The dipole moment μ_y of HPCl⁺ from energy bounds alone

HPCl⁺ lies in the yz plane, with z pointing from P to Cl and H on the +y side. It has P–H = 1.44 Å, P–Cl = 1.96 Å and ∠HPCl = 97°. Ĥ is the Coulomb Hamiltonian of 8 electrons (24 more are frozen) in 7 orbitals: 11a′² 12a′² 3a″² 13a′² of Hartree–Fock (RHF) in cc-pVDZ, and the span of their 3 most occupied MP2 natural virtuals. Its rounded integrals define a finite-basis problem, not the continuum one. Energies are in mEh, with totals counted from E(RHF) = −800.489 Eh. The Fock levels are 11a′ −846 (46% on Cl), 12a′ −779 (65% on Cl), 3a″ −756 (87% on Cl), 13a′ −682 (46% on Cl), 4a″ −157 (83% on P), 14a′ 28 (63% on P) and 15a′ 239. Percentages are uncertified weights of orbitals on atoms and, below, of vectors in excitations i → a of the RHF determinant (only the largest are listed).

ψ is the lowest of 260 ¹A′ states (in Cs), and A is the dipole moment μ_y, Σqy over all charges q, about the centre of nuclear charge (in D). Operators are projected on these states. Enclose ⟨A⟩ in ψ from the concavity of the lowest energy of Ĥ + λA, using a sharp floor under the second level and these trial states, found anew at each λ in fixed orbitals: configuration interaction truncated by excitation rank. Bounds are rounded outwards. Widths are taken from the printed bounds; other table entries, intermediate steps and diagnostics use unrounded values.

As exceptions, the worked example's bounds on ⟨A⟩, its δ, each λ* and ratios quoted in the text come from the printed numbers. The Ritz bound U is rounded up, and Temple's L down.

Shell by shell, RHF gives 1.859 (frozen electrons) − 2×1.432 (11a′) + 2×0.800 (12a′) + 2×0.194 (3a″) + 2×0.017 (13a′) ≈ 1.02. A's spectrum lies between A₋ = −5 and A₊ = 10.1. With ψ as a trial state, the lowest ¹A′ level of Ĥ + λ(A − 1) obeys E₀(λ) ≤ E₀(0) + λ(⟨A⟩ − 1). So ⟨A⟩ is enclosed by a Ritz bound U ≥ E₀(0) and Temple's L = E − σ²/(β − E) ≤ E₀(±λ), where E and σ are a trial state's mean energy and spread. β is the second level (at λ = 0, 79% 3a″ → 4a″) rounded down, and is proved by an untimed Cholesky factorization after lifting the lowest state. λ is in mEh per D.

CISDT (134 functions) has U = −46.31. At λ = 20, L = −50.306 − 52.315²/(292 + 50.306) ≈ −58.31, so ⟨A⟩ ≥ 1 + (−58.31 + 46.31)/20 ≈ 0.4. At λ = −20, L = −54.725 − 55.741²/(277 + 54.725) ≈ −64.10, so ⟨A⟩ ≤ 1 + (−46.31 + 64.10)/20 ≈ 1.9.
λ | E | σ | β | L | ⟨A⟩
−100 | −224.06 | 55.1 | 89 | −233.78 | ≤ 2.9
−50 | −92.41 | 54.8 | 232 | −101.66 | ≤ 2.2
−20 | −54.73 | 55.7 | 277 | −64.10 | ≤ 1.9
−10 | −48.91 | 55.4 | 286 | −58.07 | ≤ 2.2
−5 | −47.21 | 55.1 | 289 | −56.24 | ≤ 3.0
0 | −46.31 | 54.7 | 291 | −55.17 | –
5 | −46.19 | 54.2 | 292 | −54.87 | ≥ −0.8
10 | −46.82 | 53.6 | 293 | −55.29 | ≥ 0.1
20 | −50.31 | 52.3 | 292 | −58.31 | ≥ 0.4
50 | −77.09 | 48.1 | 274 | −83.69 | ≥ 0.2
100 | −167.06 | 46.5 | 195 | −173.03 | ≥ −0.3

Summed over excited states, the uncertified curvature −E₀″(0) is χ = 2×0.784²/404 (76% 13a′ → 14a′) + 2×2.14²/808 (38% 11a′ → 15a′) + 2×1.59²/821 (25% 11a′ → 15a′) + 2×1.15²/835 (50% 11a′ 3a″ → 4a″ 14a′) + … ≈ 0.0309. If the uncertainty δ = U − L(0) = 8.86 and χ stayed constant, ±λ would give a width of 2δ/λ + χλ, which is least, 1.5, at λ* = √(17.72/0.0309) ≈ 24. Of the actual 1.5, rounding aside, about 50% comes from the errors of L, 41% from curvature and the rest from the error of U.

For each trial space, trying round λ in a range set by λ*, the excitation gap and A's spread, and with the width in units of 0.0872, the distance from RHF's 1.0195 to the uncertified true 1.1067:
trial | dimension | ms each | δ | λ* | best λ tried | lower | upper | width
RHF | 1 | <0.1 | 210 | 120 | ±50 | A₋ | 10 | 170
CISD | 51 | 0.3 | 15 | 31 | ±20 | −0.1 | 2.3 | 28
CISDT | 134 | 0.7 | 8.9 | 24 | ±20 | 0.4 | 1.9 | 17
CISDTQ | 222 | 2 | 0.52 | 5.8 | ±5 | 0.92 | 1.29 | 4.2
CISDTQ5 | 253 | 2 | 0.041 | 1.6 | ±2 | 1.05 | 1.16 | 1.3

From CISDT to CISDTQ5, δ shrinks 220-fold and the width 14-fold. The RHF value, 1.0195, is first excluded by CISDTQ5, and that proves that correlation in this space raises ⟨A⟩ by 0.03 to 0.15 D. ⟨A⟩ is positive, as CISDT is the first to prove. Of the uncertified shift, 0.0872, changes of occupation (chiefly 11a′ −0.016, 12a′ −0.017, 3a″ −0.034, 4a″ +0.038 and 14a′ +0.028) supply 0.0301. The other 0.0571 is off-diagonal, A_pq times the density matrix, with its largest terms from 11a′–15a′ (2×2.25×0.0142 ≈ 0.064), 12a′–14a′ (2×0.214×(−0.0277) ≈ −0.012) and 13a′–14a′ (2×0.898×0.00604 ≈ 0.011).

Varying ∠HPCl, with new orbitals, CISDTQ5 gives:
∠HPCl | RHF value | β − U | δ | λ | lower | upper
90° | 0.944 | 333 | 0.042 | ±2 | 0.98 | 1.10
97° | 1.02 | 339 | 0.041 | ±2 | 1.05 | 1.16
120° | 1.302 | 345 | 0.043 | ±2 | 1.313 | 1.408
140° | 1.532 | 292 | 0.053 | ±2 | 1.516 | 1.609
160° | 1.62 | 183 | 0.092 | ±5 | 1.57 | 1.70